Density-matrix bounds for quartet CrN as its bond stretches, (9e, 9o)

The bond length is set to r = 1.3, 1.53, 1.8, 2.2, 2.6, 3.1 and 3.8 Å. At each point H is the Coulomb Hamiltonian of 9 electrons in the 9 natural orbitals of a ⁴A₂ CASSCF/def2-SVP solution, with 11 inner orbitals (7 a₁, 2 b₁, 2 b₂) kept full. This finite model is defined by its integrals in double precision, and its lower bounds say nothing about the continuum.

Orbitals at 1.53 Å (C2v labels; main atomic weights):
1 (a₁): σ; N 2p 57%, Cr 3d 41%
2 (b₁), 3 (b₂): π; N 2p 59%, Cr 3d 40%
4 (a₁): Cr 4sσ
5 (a₁), 6 (a₂): Cr 3dδ
7 (b₁), 8 (b₂): π*; Cr 3d 59%, N 2p 40%
9 (a₁): σ*; Cr 3d 45%, N 2p 39%

E(r) is H's lowest quartet eigenvalue, in millihartree (mEh) from −1097.331 hartree. The correlation energy will mean its depth below Φ, the high-spin determinant of these orbitals with most weight in that state. How do the lower bounds hold up along this path, and what do they prove about its shape?

Energy bounds are rounded outwards (lower ones down, upper ones up). The gaps and percentages that follow come from the printed numbers.

⟨H⟩ is linear in the one- and two-electron density matrices (the moments), so its minimum under conditions that every state obeys is a lower bound, here certified in interval arithmetic. The minimizing moments are called the optimum. With annihilators a, occupations n = a†a and their total N, ⟨B†B⟩ ≥ 0 for any linear combination B of monomials aa (D), a†a† (Q) or a†a (G). For aaa (T1) or a†aa (T2), the three-electron terms cancel in ⟨B†B + BB†⟩ ≥ 0. T2′ is ⟨B†B + CC†⟩ ≥ 0, where C is of type a†aa and B adds single annihilators to it. The moments are averaged over the quartet (Ψ's below, too), and obey the sum rules ⟨S²⟩ = 15/4 and ⟨X(N − 9)⟩ = 0 for X = 1 or a†a.

Full CI gives the trial state Ψ (⁴A₂), which is numerically exact, so the gaps below are the lower bounds' own slack.
r | natural occupations | weight of Φ | correlation energy | E ≤
1.3 Å | 1.94 1.93 1.93 1.00 1.00 1.00 0.07 0.07 0.06 | 0.89 | 195 | −178.20
1.53 Å | 1.88 1.85 1.85 1.00 1.00 1.00 0.15 0.15 0.12 | 0.77 | 268 | −268.16
1.8 Å | 1.81 1.67 1.67 1.00 1.00 1.00 0.33 0.33 0.19 | 0.53 | 364 | −249.92
2.2 Å | 1.74 1.27 1.27 1.00 1.00 1.00 0.73 0.73 0.26 | 0.19 | 506 | −211.92
2.6 Å | 1.50 1.11 1.11 1.00 1.00 1.00 0.89 0.89 0.50 | 0.09 | 648 | −202.51
3.1 Å | 1.29 1.04 1.04 1.00 1.00 1.00 0.96 0.96 0.71 | 0.05 | 773 | −199.81
3.8 Å | 1.14 1.01 1.01 1.00 1.00 1.00 0.99 0.99 0.86 | 0.04 | 871 | −199.19
At 1.8 Å, 2.2 Å, 2.6 Å, 3.1 Å and 3.8 Å, Φ is a poor reference. It may lie well above the Hartree–Fock determinant, which would make the relative gaps there look smaller.

Lower bounds, with each gap as a share of the correlation energy:
r | DQ | DQG | DQG+T1 | DQG+T1+T2′
1.3 Å | −2094 (982%) | −207.1 (15%) | −192.50 (7.3%) | −181.44 (1.7%)
1.53 Å | −2780 (937%) | −312.5 (17%) | −293.6 (9.5%) | −276.87 (3.3%)
1.8 Å | −3208 (813%) | −308.1 (16%) | −289.4 (11%) | −268.77 (5.2%)
2.2 Å | −3587 (667%) | −253.4 (8.2%) | −241.3 (5.8%) | −225.26 (2.6%)
2.6 Å | −3847 (562%) | −226.7 (3.7%) | −218.76 (2.5%) | −209.53 (1.1%)
3.1 Å | −4068 (500%) | −212.39 (1.6%) | −207.92 (1.0%) | −203.83 (0.52%)
3.8 Å | −4271 (467%) | −205.64 (0.74%) | −203.58 (0.50%) | −202.10 (0.33%)
mean seconds | 0.2 | 0.5 | 1.2 | 8.1

Next is the DQG optimum, uncertified. An eigenvalue is the least value of a condition's mean square over B with coefficients of norm 1 (– if above −10⁻⁵). At 1.8 Å another quartet is so close that the optimum may resemble a mixture of states.
r | DQG gap | largest difference from Ψ's occupations | T1 eigenvalue | T2 eigenvalue | gap closed by T1
1.3 Å | 28.9 | 0.019 | −0.019 | −0.039 | 51%
1.53 Å | 44.34 | 0.036 | −0.039 | −0.057 | 43%
1.8 Å | 58.18 | 0.039 | −0.063 | −0.090 | 32%
2.2 Å | 41.48 | 0.086 | −0.058 | −0.093 | 29%
2.6 Å | 24.19 | 0.084 | −0.10 | −0.18 | 33%
3.1 Å | 12.58 | 0.12 | −0.15 | −0.18 | 36%
3.8 Å | 6.45 | 0.11 | −0.23 | −0.27 | 32%

At 1.53 Å, Ψ has the leading weights |222111000⟩ 0.774, |212111100⟩ 0.025, |221111010⟩ 0.025 (digits are occupations of that point's natural orbitals, in order). The DQG optimum violates T1, for example on orbitals 1 [σ], 4 [Cr 4sσ] and 9 [σ*]. For B = a₉↑a₄↑a₁↑ (braces are anticommutators), {B†, B} = n₁↑n₄↑n₉↑ + (1−n₁↑)(1−n₄↑)(1−n₉↑) = 1 − n₁↑ − n₄↑ − n₉↑ + n₁↑n₄↑ + n₁↑n₉↑ + n₄↑n₉↑ has the mean 0.009 in Ψ, but −0.016 in that optimum. Alone, this inequality gives E ≥ −312.2, closing 0.7% of the gap.

That optimum also violates T2, for example on orbitals 1 [σ], 4 [Cr 4sσ] and 9 [σ*]. For B = a†₄↓a₉↑a₁↑, {B†, B} = n₁↑(1−n₄↓)n₉↑ + (1−n₁↑)n₄↓(1−n₉↑) = n₄↓ − n₁↑n₄↓ + n₁↑n₉↑ − n₄↓n₉↑ has the mean 0.011 in Ψ, but −0.010 in that optimum. Alone, this inequality gives E ≥ −312.3, closing 0.5% of the gap.

At 1.8 Å, where the DQG gap is largest in mEh, Ψ has the leading weights |222111000⟩ 0.529, |212111100⟩ 0.079, |221111010⟩ 0.079. The DQG optimum violates T2, for example on orbitals 1 [σ], 4 [σ on Cr] and 9 [σ*]. Take B₁ = a†₄↓a₉↑a₄↑ and B₂ = a†₉↓a₉↑a₁↑.
rounded mean of | Ψ | DQG
{B₁†, B₁} = n₄↑(1−n₄↓)n₉↑ + (1−n₄↑)n₄↓(1−n₉↑) = n₄↓ − n₄↑n₄↓ + n₄↑n₉↑ − n₄↓n₉↑ | 0.498 | 0.469
{B₂†, B₂} = n₁↑n₉↑(1−n₉↓) + (1−n₁↑)(1−n₉↑)n₉↓ | 0.050 | 0.004
{B₁†, B₂} = −[n₉↑ + (1−n₉↑)]a†₄↑a†₉↓a₄↓a₁↑ = −a†₄↑a†₉↓a₄↓a₁↑ | −0.080 | −0.116
In the last column the cross term's size exceeds the Cauchy–Schwarz limit √(0.469×0.004) = 0.043. For B = B₁ + 3B₂, ⟨B†B + BB†⟩ = 0.469 + 9×0.004 − 6×0.116 = −0.191, against 0.468 in Ψ. Alone, this 2×2 block gives E ≥ −307.7, closing 0.7% of the gap.

That optimum also violates T1, for example on orbitals 1 [σ], 5 [Cr 3dδ] and 9 [σ*]. Take B₁ = a₅↑a₁↓a₁↑ and B₂ = a₉↑a₅↓a₁↑.
rounded mean of | Ψ | DQG
{B₁†, B₁} = n₁↑n₁↓n₅↑ + (1−n₁↑)(1−n₁↓)(1−n₅↑) = 1 − n₁↑ − n₁↓ − n₅↑ + n₁↑n₁↓ + n₁↑n₅↑ + n₁↓n₅↑ | 0.437 | 0.449
{B₂†, B₂} = n₁↑n₅↓n₉↑ + (1−n₁↑)(1−n₅↓)(1−n₉↑) | 0.032 | 0.002
{B₁†, B₂} = [n₁↑ + (1−n₁↑)]a†₁↓a†₅↑a₉↑a₅↓ = a†₁↓a†₅↑a₉↑a₅↓ | 0.083 | 0.094
In the last column the cross term's size exceeds the Cauchy–Schwarz limit √(0.449×0.002) = 0.030. For B = B₁ − 4B₂, ⟨B†B + BB†⟩ = 0.449 + 16×0.002 − 8×0.094 = −0.271, against 0.285 in Ψ. Alone, this 2×2 block gives E ≥ −307.8, closing 0.5% of the gap.

At 3.8 Å, Ψ has the leading weights |111111111⟩ 0.078, |211111110⟩ 0.065, |112111101⟩ 0.049. The DQG optimum violates T2, for example on orbitals 1 [σ], 4 [Cr 3dσ] and 9 [σ*]. Take B₁ = a†₄↓a₄↑a₁↑ and B₂ = a†₁↓a₉↑a₁↑.
rounded mean of | Ψ | DQG
{B₁†, B₁} = n₁↑n₄↑(1−n₄↓) + (1−n₁↑)(1−n₄↑)n₄↓ = n₄↓ + n₁↑n₄↑ − n₁↑n₄↓ − n₄↑n₄↓ | 0.473 | 0.422
{B₂†, B₂} = n₁↑(1−n₁↓)n₉↑ + (1−n₁↑)n₁↓(1−n₉↑) | 0.264 | 0.025
{B₁†, B₂} = −[n₁↑ + (1−n₁↑)]a†₁↓a†₄↑a₉↑a₄↓ = −a†₁↓a†₄↑a₉↑a₄↓ | −0.192 | −0.228
In the last column the cross term's size exceeds the Cauchy–Schwarz limit √(0.422×0.025) = 0.103. For B = B₁ + 2B₂, ⟨B†B + BB†⟩ = 0.422 + 4×0.025 − 4×0.228 = −0.390, against 0.761 in Ψ. Alone, this 2×2 block, the better of two tried, gives E ≥ −205.55, closing 1.4% of the gap.

One point's lower bound and another's upper bound enclose E(3.8 Å) − E(1.53 Å), which the trial energies put at 68.97.
conditions | at least | at most | width over that
DQG | −205.64 − (−268.16) = 62.52 | −199.19 − (−312.5) = 113.31 | 74%
DQG+T1 | −203.58 − (−268.16) = 64.58 | −199.19 − (−293.6) = 94.41 | 43%
DQG+T1+T2′ | −202.10 − (−268.16) = 66.06 | −199.19 − (−276.87) = 77.68 | 17%
Even the last rung cannot show that 1.53 Å is lower than 1.8 Å.